Three-index conditions on a few orbitals: fulminic acid (HCNO) with N–O at 1.7 Å, (10e, 10o)

The model geometry is linear, with these bond lengths in Å: C–N 1.16; N–O 1.19; C–H 1.07. From there N–O is set to 1.7 Å, the pieces moving rigidly. H is the Coulomb Hamiltonian of 10 electrons in the 10 natural orbitals of a ¹A₁ CASSCF/cc-pVDZ solution, with 6 inner orbitals (4 a₁, 1 b₁, 1 b₂) kept full. This finite model is defined by its integrals in double precision, and its lower bounds say nothing about the continuum.

Orbitals (C2v labels; main atomic weights):
1 (a₁): σ(C–N); C 2s 35%, N 2s 33%, N 2p 16%
2 (a₁): σ(C–H); C 2p 46%, H 1s 33%
3 (a₁): σ(N–O); N 2p 44%, N 2s 27%
4 (b₁), 5 (b₂): π(C–N); N 2p 54%, C 2p 46%
6 (b₁), 7 (b₂): π*(C–N); C 2p 53%, N 2p 44%
8 (a₁): σ*(N–O); O 2p 66%, N 2p 9%, non-valence 13%
9 (a₁): σ*(C–N, C–H); C 2s 50%, H 1s 27%
10 (a₁): σ*(C–N, C–H); C 2p 42%, H 1s 31%

The determinant Φ with occupations |2222200000⟩ lies at −167.5705 hartree. E is H's lowest singlet eigenvalue, in millihartree (mEh) from there, and −E will be called the correlation energy. On which orbitals must T1 and T2′ be imposed to mend the DQG lower bound?

Energy bounds are rounded outwards (lower ones down, upper ones up). The gaps and percentages that follow come from the printed numbers.

⟨H⟩ is linear in the one- and two-electron density matrices (the moments), so its minimum under conditions that every state obeys is a lower bound, here certified in interval arithmetic. The minimizing moments are called the optimum. With annihilators a, occupations n = a†a and their total N, ⟨B†B⟩ ≥ 0 for any linear combination B of monomials aa (D), a†a† (Q) or a†a (G). For aaa (T1) or a†aa (T2), the three-electron terms cancel in ⟨B†B + BB†⟩ ≥ 0. T2′ is ⟨B†B + CC†⟩ ≥ 0, where C is of type a†aa and B adds single annihilators to it. The moments are spin-invariant, and obey the sum rules ⟨X(N − 10)⟩ = ⟨XS_z⟩ = 0 for X = 1 or a†a.

Full CI (5,180 ¹A₁ functions) gives a state Ψ with the leading weights |2222200000⟩ 0.899, |2221111000⟩ 0.018, |2220220000⟩ 0.015, |2222002000⟩ 0.015, |2202200200⟩ 0.012, |1221210010⟩ 0.0038 and occupations 1.983, 1.979, 1.958, 1.933, 1.933, 0.068, 0.068, 0.038, 0.026, 0.013. Ψ proves E ≤ −189.658 and is numerically exact, so a lower bound's gap to that is its own slack. DQG gives E ≥ −222.1 in 0.7 s, a gap of 32.442 mEh, or 17% of the correlation energy.

Restricted to k orbitals, T1 and T2′ are matrices with one row for each operator, or k(2k² − k + 1) spin-adapted rows. The DQG optimum, with (uncertified) occupations 1.976, 1.972, 1.948, 1.919, 1.919, 0.082, 0.082, 0.051, 0.034, 0.017, violates them by over 10⁻⁵ on 9 of the 45 pairs, 70 of the 120 triples and 199 of the 210 quadruples of orbitals. An eigenvalue is the least value of a condition's mean square over B with coefficients of norm 1. Each line below adds the conditions on one of the most violated sets to DQG, or on all sets of a size at once, as separate matrices.
orbitals | rows | lowest eigenvalue | E ≥ | DQG gap closed
{4,7} | 14 | −0.0031 | −222.1 | 0%
{5,6} | 14 | −0.0031 | −222.1 | 0%
{2,3,8} | 48 | −0.0058 | −221.7 | 1.2%
{3,8,9} | 48 | −0.0044 | −221.7 | 1.2%
{4,6,7} | 48 | −0.0041 | −222.0 | 0.3%
{2,3,8,9} | 116 | −0.0098 | −220.9 | 3.7%
{1,3,8,9} | 116 | −0.0098 | −220.5 | 4.9%
{1,2,3,8} | 116 | −0.0075 | −221.0 | 3.4%
{3,4,6,8} | 116 | −0.0075 | −221.2 | 2.8%
all pairs | 630 | – | −221.9 | 0.6%
all triples | 5760 | – | −220.6 | 4.6%

Now grow the best of those quadruples, 1 [σ(C–N)], 3 [σ(N–O)], 8 [σ*(N–O)] and 9 [σ*(C–N, C–H)], by adding each time the orbital that exposes the lowest eigenvalue. The DQG optimum violates T1 on the set. For B = a₈↓a₈↑a₃↑ (braces are anticommutators), {B†, B} = n₃↑n₈↑n₈↓ + (1−n₃↑)(1−n₈↑)(1−n₈↓) = 1 − n₃↑ − n₈↑ − n₈↓ + n₃↑n₈↑ + n₃↑n₈↓ + n₈↑n₈↓ has the mean 0.0030 in Ψ, but −0.0010 in that optimum.
The DQG optimum violates T2′ on the set. Take B₁ = a†₉↓a₃↓a₃↑, B₂ = a†₉↓a₈↓a₈↑ and B₃ = a†₁↑a₈↑a₃↑.
rounded mean of | Ψ | DQG
{B₁†, B₁} = n₃↑n₃↓(1−n₉↓) + (1−n₃↑)(1−n₃↓)n₉↓ = n₉↓ + n₃↑n₃↓ − n₃↑n₉↓ − n₃↓n₉↓ | 0.9623 | 0.9719
{B₂†, B₂} = n₈↑n₈↓(1−n₉↓) + (1−n₈↑)(1−n₈↓)n₉↓ | 0.0255 | 0.0216
{B₃†, B₃} = (1−n₁↑)n₃↑n₈↑ + n₁↑(1−n₃↑)(1−n₈↑) | 0.0046 | 0.0008
{B₁†, B₂} = [(1−n₉↓) + n₉↓]a†₃↑a†₃↓a₈↓a₈↑ = a†₃↑a†₃↓a₈↓a₈↑ | −0.1143 | −0.1347
{B₁†, B₃} = [n₃↑ + (1−n₃↑)]a†₁↑a†₃↓a₉↓a₈↑ = a†₁↑a†₃↓a₉↓a₈↑ | −0.0007 | 0.0136
{B₂†, B₃} = −[n₈↑ + (1−n₈↑)]a†₁↑a†₈↓a₉↓a₃↑ = −a†₁↑a†₈↓a₉↓a₃↑ | 0.0014 | 0.0007
For B = B₁ + 5B₂ − 8B₃, the last column gives ⟨B†B + BB†⟩ = 0.9719 + 25×0.0216 + 64×0.0008 − 10×0.1347 − 16×0.0136 − 80×0.0007 = −0.0575, against 0.6504 in Ψ. With 116 rows on {1,3,8,9} (0.7 s), E ≥ −220.5: 4.9% of the DQG gap is closed.

Adding orbital 2, 4, 5, 6, 7 or 10 would expose an eigenvalue of −0.0068, −0.0013, −0.0013, −0.0015, −0.0015 or −0.0049, so 2 [σ(C–H)] is next. The previous optimum violates T1 on the enlarged set. Take B₁ = a₉↑a₈↑a₁↑, B₂ = a₉↑a₈↑a₂↑ and B₃ = a₉↑a₈↑a₃↑.
rounded mean of | Ψ | optimum
{B₁†, B₁} = n₁↑n₈↑n₉↑ + (1−n₁↑)(1−n₈↑)(1−n₉↑) = 1 − n₁↑ − n₈↑ − n₉↑ + n₁↑n₈↑ + n₁↑n₉↑ + n₈↑n₉↑ | 0.0035 | 0.0048
{B₂†, B₂} = n₂↑n₈↑n₉↑ + (1−n₂↑)(1−n₈↑)(1−n₉↑) | 0.0055 | 0.0030
{B₃†, B₃} = n₃↑n₈↑n₉↑ + (1−n₃↑)(1−n₈↑)(1−n₉↑) | 0.0031 | 0.0008
{B₁†, B₂} = [n₈↑n₉↑ − (1−n₈↑)(1−n₉↑)]a†₁↑a₂↑ = −(1 − n₈↑ − n₉↑)a†₁↑a₂↑ | 0.0000 | −0.0021
{B₁†, B₃} = [n₈↑n₉↑ − (1−n₈↑)(1−n₉↑)]a†₁↑a₃↑ = −(1 − n₈↑ − n₉↑)a†₁↑a₃↑ | 0.0001 | 0.0017
{B₂†, B₃} = [n₈↑n₉↑ − (1−n₈↑)(1−n₉↑)]a†₂↑a₃↑ = −(1 − n₈↑ − n₉↑)a†₂↑a₃↑ | −0.0002 | 0.0017
For B = B₁ + B₂ − B₃, the last column gives ⟨B†B + BB†⟩ = 0.0048 + 0.0030 + 0.0008 − 2×0.0021 − 2×0.0017 − 2×0.0017 = −0.0024, against 0.0123 in Ψ.
The previous optimum violates T2′ on the enlarged set. Take B₁ = a†₉↓a₈↑a₂↑ and B₂ = a†₂↓a₃↑a₂↑.
rounded mean of | Ψ | optimum
{B₁†, B₁} = n₂↑n₈↑(1−n₉↓) + (1−n₂↑)(1−n₈↑)n₉↓ = n₉↓ + n₂↑n₈↑ − n₂↑n₉↓ − n₈↑n₉↓ | 0.0224 | 0.0257
{B₂†, B₂} = n₂↑(1−n₂↓)n₃↑ + (1−n₂↑)n₂↓(1−n₃↑) | 0.0035 | 0.0007
{B₁†, B₂} = [n₂↑ + (1−n₂↑)]a†₂↓a†₈↑a₉↓a₃↑ = a†₂↓a†₈↑a₉↓a₃↑ | −0.0032 | −0.0058
In the last column the cross term's size exceeds the Cauchy–Schwarz limit √(0.0257×0.0007) = 0.0042. For B = B₁ + 4B₂, ⟨B†B + BB†⟩ = 0.0257 + 16×0.0007 − 8×0.0058 = −0.0095, against 0.0528 in Ψ. With 230 rows on {1,2,3,8,9} (1.1 s), E ≥ −218.3: 12% of the DQG gap is closed.

Adding orbital 4, 5, 6, 7 or 10 would expose an eigenvalue of −0.0013, −0.0013, −0.0018, −0.0018 or −0.0072, so 10 [σ*(C–N, C–H)] is next. The previous optimum violates T1 on the enlarged set. For B = a₁₀↑a₉↑a₂↑, {B†, B} = n₂↑n₉↑n₁₀↑ + (1−n₂↑)(1−n₉↑)(1−n₁₀↑) = 1 − n₂↑ − n₉↑ − n₁₀↑ + n₂↑n₉↑ + n₂↑n₁₀↑ + n₉↑n₁₀↑ has the mean 0.0014 in Ψ, but −0.0005 in that optimum.
The previous optimum violates T2′ on the enlarged set. Take B₁ = a†₃↓a₁₀↑a₁↑, B₂ = a†₃↓a₁₀↑a₂↑ and B₃ = a†₃↓a₉↑a₂↑.
rounded mean of | Ψ | optimum
{B₁†, B₁} = n₁↑(1−n₃↓)n₁₀↑ + (1−n₁↑)n₃↓(1−n₁₀↑) = n₃↓ − n₁↑n₃↓ + n₁↑n₁₀↑ − n₃↓n₁₀↑ | 0.0069 | 0.0078
{B₂†, B₂} = n₂↑(1−n₃↓)n₁₀↑ + (1−n₂↑)n₃↓(1−n₁₀↑) | 0.0058 | 0.0047
{B₃†, B₃} = n₂↑(1−n₃↓)n₉↑ + (1−n₂↑)n₃↓(1−n₉↑) | 0.0056 | 0.0037
{B₁†, B₂} = [(1−n₃↓)n₁₀↑ − n₃↓(1−n₁₀↑)]a†₁↑a₂↑ = −(n₃↓ − n₁₀↑)a†₁↑a₂↑ | −0.0008 | −0.0018
{B₁†, B₃} = [(1−n₃↓) + n₃↓]a†₁↑a†₁₀↑a₉↑a₂↑ = a†₁↑a†₁₀↑a₉↑a₂↑ | 0.0034 | 0.0041
{B₂†, B₃} = [n₂↑(1−n₃↓) − (1−n₂↑)n₃↓]a†₁₀↑a₉↑ = (n₂↑ − n₃↓)a†₁₀↑a₉↑ | −0.0029 | −0.0044
For B = B₁ − B₂ − 2B₃, the last column gives ⟨B†B + BB†⟩ = 0.0078 + 0.0047 + 4×0.0037 + 2×0.0018 − 4×0.0041 − 4×0.0044 = −0.0031, against 0.0115 in Ψ. With 402 rows on {1,2,3,8,9,10} (2.3 s), E ≥ −210.7: 35% of the DQG gap is closed.

Adding orbital 4, 5, 6 or 7 would expose an eigenvalue of −0.0027, −0.0027, −0.0025 or −0.0025, so 4 [π(C–N)] is next. With 644 rows on {1,2,3,4,8,9,10} (3.3 s), E ≥ −210.3: 36% of the DQG gap is closed.

Adding orbital 5, 6 or 7 would expose an eigenvalue of −0.0051, −0.0097 or −0.0048, so 6 [π*(C–N)] is next. With 968 rows on {1,2,3,4,6,8,9,10} (7.9 s), E ≥ −204.46: 54% of the DQG gap is closed.

Adding orbital 5 or 7 would expose an eigenvalue of −0.0049 or −0.0057, so 7 [π*(C–N)] is next. With 1,386 rows on {1,2,3,4,6,7,8,9,10} (8.9 s), E ≥ −201.45: 64% of the DQG gap is closed.

Orbital 5 [π(C–N)] comes last. With 1,910 rows on {1,2,3,4,5,6,7,8,9,10} (14 s), E ≥ −191.098: 96% of the DQG gap is closed, and 1.440 mEh (0.76% of the correlation energy) is left.

So 8 of the 10 orbitals, with 51% of the rows, bring 57% of what all 10 gain.